Chiral Rabi model with a Stark term and a Kerr term: bounds on ⟨a†a⟩

A doublet (σz = ±1, σ₊ = σ₋† = |↑⟩⟨↓|) couples to untruncated oscillators a and b. In units of a's quantum,
H = a†a + b†b + 0.5σz + 0.1σz a†a + 0.1a†²a² + 1.5(aσ₊ + a†σ₋) + 1.5(b†σ₊ + bσ₋).
Enclose ⟨a†a⟩ in the lowest of the states that H connects to |0,0,↓⟩ (no quanta in a, none in b).

Bounds are rounded outwards (lower ones down, upper ones up), and pivots are rounded down. Widths come from the printed numbers.

aσ₊ annihilates |0,0,↓⟩, and b†σ₊ and a†σ₋ alternately generate |0,0,↓⟩, |0,1,↑⟩, |1,1,↓⟩, |1,2,↑⟩, |2,2,↓⟩, …. In this chain d(n) = ⟨n|H|n⟩ and β(n) = ⟨n−1|H|n⟩², counting sites from 0.
|j,j,↓⟩: d(2j) = j + j − 0.5 − 0.1j + 0.1j(j−1) = 0.1j² + 1.8j − 0.5, β(2j) = 2.25j.
|j,j+1,↑⟩: d(2j+1) = j + (j+1) + 0.5 + 0.1j + 0.1j(j−1) = 0.1j² + 2j + 1.5, β(2j+1) = 2.25(j+1).
Thus d = −0.5, 1.5, 1.4, 3.6, 3.5, 5.9, 5.8, 8.4, … and β = 0, 2.25, 2.25, 4.5, 4.5, 6.75, 6.75, 9, ….

The lowest state is a trial state for H + εa†a, whose lowest level therefore obeys E(ε) ≤ E(0) + ε⟨a†a⟩. So E(0) is needed from above, and E(±ε) from below. The state ψ = (200, −151, 117, −60, 31, −12, 5, −1) has Σψ² = 81221 and Σdψ² = −20000 + 34201.5 + 19164.6 + 12960 + 3363.5 + 849.6 + 145 + 8.4 = 50692.6, and the links subtract 2(30200√2.25 + 17667√2.25 + 7020√4.5 + 1860√4.5 + 372√6.75 + 60√6.75 + 5√9) ≥ 183550.3, so ⟨H⟩ ≤ (50692.6 − 183550.3)/81221 ≤ −1.6357. Its own value of a†a, (13689 + 3600 + 1922 + 288 + 75 + 3)/81221 ≈ 0.241, is no bound.

For ε = 0.05, d(2j) = 0.1j² + 1.85j − 0.5 and d(2j+1) = 0.1j² + 2.05j + 1.5. For any weight q > 0, a link can lower the energy by at most qψ(n)² + (β/q)ψ(n−1)², by a completed square. So H ≥ diag R, with R(n) = d(n) − q(n) − β(n+1)/q(n+1) and q(0) = 0. The weights q(2j) = 2j and q(2j+1) = 2(j+1) give
R(2j) = 0.1j² + 1.85j − 0.5 − 2j − 1.125 = 0.1j² − 0.15j − 1.625,
R(2j+1) = 0.1j² + 2.05j + 1.5 − 2(j+1) − 1.125 = 0.1j² + 0.05j − 1.625.
Beyond site 7, R(n) ≥ R(8) = −0.625 ≥ x = −1.6244, so there the pivots of H − x, eliminated inwards by p(n) = d(n) − x − β(n+1)/p(n+1), are at least q(n). From q(8) = 8, rounding down:
p(7): 10.1744 − 9/8 → 9.0494
p(6): 7.5744 − 9/9.0494 → 6.5798
p(5): 7.6244 − 6.75/6.5798 → 6.5985
p(4): 5.2244 − 6.75/6.5985 → 4.2014
p(3): 5.2744 − 4.5/4.2014 → 4.2033
p(2): 3.0744 − 4.5/4.2033 → 2.0038
p(1): 3.1244 − 2.25/2.0038 → 2.0015
p(0): 1.1244 − 2.25/2.0015 → 0.0002
All are positive, so E(0.05) ≥ −1.6244.

For ε = −0.05, d(2j) = 0.1j² + 1.75j − 0.5 and d(2j+1) = 0.1j² + 1.95j + 1.5. The same q gives R(2j) = 0.1j² − 0.25j − 1.625 and R(2j+1) = 0.1j² − 0.05j − 1.625. Beyond site 7, R(n) ≥ R(8) = −1.025 ≥ x = −1.6484, and from q(8) = 8:
p(7): 9.8984 − 9/8 → 8.7734
p(6): 7.2984 − 9/8.7734 → 6.2725
p(5): 7.4484 − 6.75/6.2725 → 6.3722
p(4): 5.0484 − 6.75/6.3722 → 3.9891
p(3): 5.1984 − 4.5/3.9891 → 4.0703
p(2): 2.9984 − 4.5/4.0703 → 1.8928
p(1): 3.1484 − 2.25/1.8928 → 1.9596
p(0): 1.1484 − 2.25/1.9596 → 0.0002
So E(−0.05) ≥ −1.6484.

Hence ⟨a†a⟩ ≥ (−1.6244 + 1.6357)/0.05 = 0.226 and ⟨a†a⟩ ≤ (−1.6357 + 1.6484)/0.05 = 0.254. With more digits in the energies, and ⟨a†a⟩ ≈ 0.240 as the scale:
last site kept | ε | lower | upper | width/⟨a†a⟩
3 | ±0.1 | −0.17 | 2.26 | 10
3 | ±0.01 | −3.51 | 4.52 | 33
3 | ±0.001 | −37.0 | 37.4 | 310
7 | ±0.1 | 0.223 | 0.258 | 0.15
7 | ±0.01 | 0.234 | 0.245 | 0.046
7 | ±0.001 | 0.205 | 0.275 | 0.29
12 | ±0.1 | 0.224 | 0.258 | 0.14
12 | ±0.01 | 0.2381 | 0.2415 | 0.014
12 | ±0.001 | 0.23963 | 0.23997 | 0.0014

The curvature −E″(0) ≈ 0.33 adds about 0.33|ε| to the width at small ε, while errors in the energies are divided by |ε|. From the row with last site 12 and ε = ±0.001, 0.23963 ≤ ⟨a†a⟩ ≤ 0.23997.